A quantum Hall bilayer at total filling 2/3 of the n = 1 Landau level, with softened Coulomb repulsion

Spin-polarized electrons, half in each of two infinite planes, are confined to the n = 1 Landau level, at total filling ν = 2/3, with no tunnelling. Lengths are in magnetic lengths ℓ, and energies in e²/ℓ. The Coulomb law is softened over a length 1.5. The pair potential is v(r) = 1/√(r² + 2.25), with transform v̂(k) = 2π exp(−1.5k)/k. The level's form factor is F = 1 − (1/2)x, with x = k². Between the layers it is v_o = v(√(r² + d²)), for separations d = 0.3, 1 and 3. We bound ε, the least interaction energy per particle less the uniform mean field, in this projected model.

Bounds are rounded outwards: lower ones and their terms down, and upper ones (the trial states' energies) up. Gaps and percentages come from the printed numbers.

A particle has on average aₘ ≥ 0 partners of relative angular momentum m in its own layer, and bₘ ≥ 0 in the other. The guiding centres Rⱼ have three nonnegative structure factors s = ⟨|Σⱼσⱼ exp(ik·Rⱼ)|²⟩/N, averaged over angles. In s₊, σ = 1 and the mean density's peak is removed; in s₋, σ = ±1 by layer; and in sₓ, σ flips the layer. With [f] = ∫s f exp(−x/2) dx, x = k² and Laguerre's Lₘ(x),

aₘ = 2/3 − 2(−1)ᵐ + ([Lₘ]₊ + [Lₘ]₋)/2, bₘ = 2/3 + ([Lₘ]₊ − [Lₘ]₋)/2, [Lₘ]ₓ = (−1)ᵐ(2 − bₘ).

The last relation holds because swapping a pair's labels is, by the statistics, swapping its positions. Likewise aₘ = 0 for even m. With U_± = F²(v̂ ± v̂_o)/(8π), ε = ε₀ + ([U₊]₊ + [U₋]₋)/2, where ε₀ = −½∫(U₊ + U₋) exp(−x/2) dx = −0.20062, rounded down. Since s ≥ 0, any W ≤ U has [W] ≤ [U], and any Y ≥ 0 has [Y] ≥ 0. A certificate is a W whose moment the constraints bound from below. Interval arithmetic proves each inequality for all x > 0.

d = 0.3.
W₊ = 0.0007365L₀ − 0.0000235L₁ + 0.000732L₂ + 0.0001255L₃ − 0.000033L₄ + 0.0000055L₅ + 0.0000165L₆ + 0.000007L₇ = 0.0015665 − 0.0018605x + 0.00136x²/2 − 0.0006235x³/6 + 0.000487x⁴/24 − 0.0002515x⁵/120 + 0.0000655x⁶/720 − 0.000007x⁷/5040 ≤ U₊
W₋ = 0.0001395L₀ + 0.0000235L₁ + 0.000084L₂ + 0.0000325L₃ − 0.000012L₄ − 0.0000055L₅ − 0.0000195L₆ + 0.000001L₇ = 0.0002435 − 0.0001035x − 0.000217x²/2 + 0.0004255x³/6 − 0.000297x⁴/24 + 0.0001015x⁵/120 − 0.0000125x⁶/720 − 0.000001x⁷/5040 ≤ U₋
Y = 0.000041L₀ − 0.000047L₁ − 0.000006L₂ + 0.000014L₃ + 0.000021L₄ + 0.000011L₅ + 0.000003L₆ − 0.000001L₇ = 0.000036 − 0.000133x + 0.000296x²/2 − 0.000233x³/6 + 0.000086x⁴/24 − 0.000008x⁵/120 − 0.000004x⁶/720 + 0.000001x⁷/5040 ≥ 0

x | 0.6 | 1 | 1.9 | 2 | 4 | 6.6 | 7.8 | 12.4
U₊ | 0.09784 | 0.02748 | 0.00011 | 0 | 0.01209 | 0.02103 | 0.02191 | 0.01854
W₊ | 0.00068 | 0.00030 | −0.00001 | −3×10⁻⁶ | 0.00175 | 0.00805 | 0.01176 | 0.01834
U₋ | 0.00113 | 0.00041 | 2×10⁻⁶ | 0 | 0.00036 | 0.00080 | 0.00091 | 0.00097
W₋ | 0.00016 | 0.00009 | 4×10⁻⁷ | −2×10⁻⁶ | 0.00026 | 0.00079 | 0.00085 | 0.00083
Y | 2×10⁻⁶ | 0.00002 | 0.00010 | 0.00011 | 0.00022 | 0.00005 | 0.00001 | 0.00102

So [W₊]₊ + [W₋]₋ − [Y]ₓ = 0.002792 − 0.003133ν + 0.000638b₀ + 0.000642b₂ + 0.000158a₃ + 0.000079b₃ + 0.000039b₆ + 0.000008a₇ + 0.000007b₇, and ε ≥ −0.20062 + 0.00035 = −0.20027.

d = 1.
W₊ = 0.000955L₀ + 0.000865L₂ + 0.00029L₃ = 0.00211 − 0.0026x + 0.001735x²/2 − 0.00029x³/6 ≤ U₊
W₋ = 0.000635L₀ + 0.000555L₂ + 0.00029L₃ = 0.00148 − 0.00198x + 0.001425x²/2 − 0.00029x³/6 ≤ U₋

x | 0.5 | 1 | 2 | 2.1 | 4 | 7.8 | 10.9 | 15
U₊ | 0.1244 | 0.0242 | 0 | 0.0001 | 0.0096 | 0.0163 | 0.0145 | 0.0107
W₊ | 0.0010 | 0.0003 | −7×10⁻⁶ | 0.00003 | 0.0025 | 0.0117 | 0.0142 | −0.0048
U₋ | 0.0133 | 0.0036 | 0 | 0.00002 | 0.0028 | 0.0065 | 0.0067 | 0.0056
W₋ | 0.0007 | 0.0002 | −0.00002 | 0.00002 | 0.0019 | 0.0064 | 0.0020 | −0.0310

So [W₊]₊ + [W₋]₋ = 0.00486 − 0.00422ν + 0.00032b₀ + 0.00031b₂ + 0.00058a₃, and ε ≥ −0.20062 + 0.00102 = −0.19960.

d = 3.
W₊ = 0.001278L₀ + 0.00119L₂ + 0.000681L₃ + 0.0001925L₄ + 0.0000265L₅ = 0.003368 − 0.0053255x + 0.004653x²/2 − 0.001716x³/6 + 0.000325x⁴/24 − 0.0000265x⁵/120 ≤ U₊
W₋ = 0.001263L₀ + 0.001185L₂ + 0.000681L₃ + 0.0001925L₄ + 0.0000265L₅ = 0.003348 − 0.0053155x + 0.004648x²/2 − 0.001716x³/6 + 0.000325x⁴/24 − 0.0000265x⁵/120 ≤ U₋
Y = 0.000001L₀ ≥ 0

x | 0.5 | 1 | 2.1 | 2.2 | 4 | 8.1 | 8.3 | 8.7
U₊ | 0.08741 | 0.01613 | 0.00005 | 0.00019 | 0.00638 | 0.01149 | 0.01149 | 0.01145
W₊ | 0.00125 | 0.00010 | 0.00005 | 0.00017 | 0.00423 | 0.01147 | 0.01148 | 0.01137
U₋ | 0.05030 | 0.01176 | 0.00005 | 0.00017 | 0.00607 | 0.01138 | 0.01138 | 0.01135
W₋ | 0.00124 | 0.00008 | 0.00004 | 0.00016 | 0.00421 | 0.01137 | 0.01137 | 0.01125
Y | 1×10⁻⁶ | 1×10⁻⁶ | 1×10⁻⁶ | 1×10⁻⁶ | 1×10⁻⁶ | 1×10⁻⁶ | 1×10⁻⁶ | 1×10⁻⁶

So [W₊]₊ + [W₋]₋ − [Y]ₓ = 0.00777 − 0.006736ν + 0.000016b₀ + 0.000005b₂ + 0.001362a₃ + 0.000053a₅, and ε ≥ −0.20062 + 0.00163 = −0.19899.

Upper bounds come from Hartree–Fock states. In a coherent one every electron is in the layers' even superposition, and in a staggered one each layer has its own shifted copy of the pattern.

State | d = 0.3 | d = 1 | d = 3
coherent uniform occupation | −0.1330 | −0.1276 | −0.1080
coherent stripes | −0.1871 (period 5.4) | −0.1799 (period 5.4) | −0.1533 (period 5.5)
coherent triangular Wigner crystal | −0.1916 (of holes) | −0.1843 (of holes) | −0.1568 (of holes)
coherent triangular crystal of 2-particle bubbles | −0.1907 (of holes) | −0.1834 (of holes) | −0.1562 (of holes)
coherent triangular crystal of 3-particle bubbles | −0.1844 (of holes) | −0.1778 (of holes) | −0.1524 (of holes)
staggered stripes | −0.1861 (period 10.5) | −0.1784 (period 7) | −0.1755 (period 5.5)
staggered triangular Wigner crystal | −0.1845 | −0.1845 | −0.1845
staggered square Wigner crystal | −0.1843 | −0.1844 | −0.1845
staggered square crystal of 2-particle bubbles | −0.1863 | −0.1849 | −0.1813

Optimized lower bounds follow, first from the pair constraints up to a given m, and last with one group of them left out.

Constraints | d = 0.3 | d = 1 | d = 3 | Time
s ≥ 0 alone | −0.2007 | −0.2007 | −0.2007 | –
m ≤ 1 | −0.2007 | −0.2007 | −0.2007 | 0.07 s
m ≤ 3 | −0.2003 | −0.1996 | −0.1992 | 0.1 s
m ≤ 5 | −0.2003 | −0.1996 | −0.1990 | 0.1 s
m ≤ 7 | −0.2003 | −0.1995 | −0.1989 | 0.2 s
m ≤ 11 | −0.2003 | −0.1995 | −0.1988 | 0.4 s
m ≤ 15 | −0.2002 | −0.1995 | −0.1988 | 0.5 s
m ≤ 19 | −0.2002 | −0.1995 | −0.1988 | 0.7 s
m ≤ 19 without the statistics' zeros | −0.2003 | −0.1995 | −0.1990 | –
m ≤ 18 without aₘ ≥ 0 | −0.2003 | −0.1999 | −0.1996 | –
m ≤ 19 without bₘ ≥ 0 | −0.2005 | −0.1996 | −0.1988 | –
m ≤ 19 without sₓ ≥ 0 | −0.2003 | −0.1995 | −0.1988 | –

With gaps relative to the best trial energy:
At d = 0.3, −0.2002 ≤ ε ≤ −0.1916 (4.5%).
At d = 1, −0.1995 ≤ ε ≤ −0.1849 (7.9%).
At d = 3, −0.1988 ≤ ε ≤ −0.1845 (7.8%).

The first amplitudes at the relaxations' optima are uncertified, and 0 means under 0.0005.

m | 0 | 1 | 2 | 3 | 4 | 5 | 6 | 7
pseudopotential Vₘ in a layer | 0.369 | 0.320 | 0.286 | 0.256 | 0.231 | 0.212 | 0.196 | 0.183
d = 0.3, Vₘ across | 0.366 | 0.318 | 0.285 | 0.255 | 0.231 | 0.211 | 0.195 | 0.182
d = 0.3, aₘ | 0 | 0.47 | 0 | 0 | 0 | 2.77 | 0 | 1.99
d = 0.3, bₘ | 0 | 1.92 | 0 | 0.25 | 2.61 | 0.02 | 0 | 0
d = 1, Vₘ across | 0.340 | 0.300 | 0.270 | 0.244 | 0.223 | 0.205 | 0.191 | 0.179
d = 1, aₘ | 0 | 0.27 | 0 | 0 | 0 | 3.59 | 0 | 3.22
d = 1, bₘ | 0 | 2.06 | 0 | 0.84 | 1.33 | 0 | 0 | 0
d = 3, Vₘ across | 0.237 | 0.220 | 0.205 | 0.193 | 0.182 | 0.172 | 0.163 | 0.156
d = 3, aₘ | 0 | 0.29 | 0 | 0 | 0 | 3.41 | 0 | 3.46
d = 3, bₘ | 0 | 1.99 | 0 | 0.94 | 1.44 | 0 | 0 | 0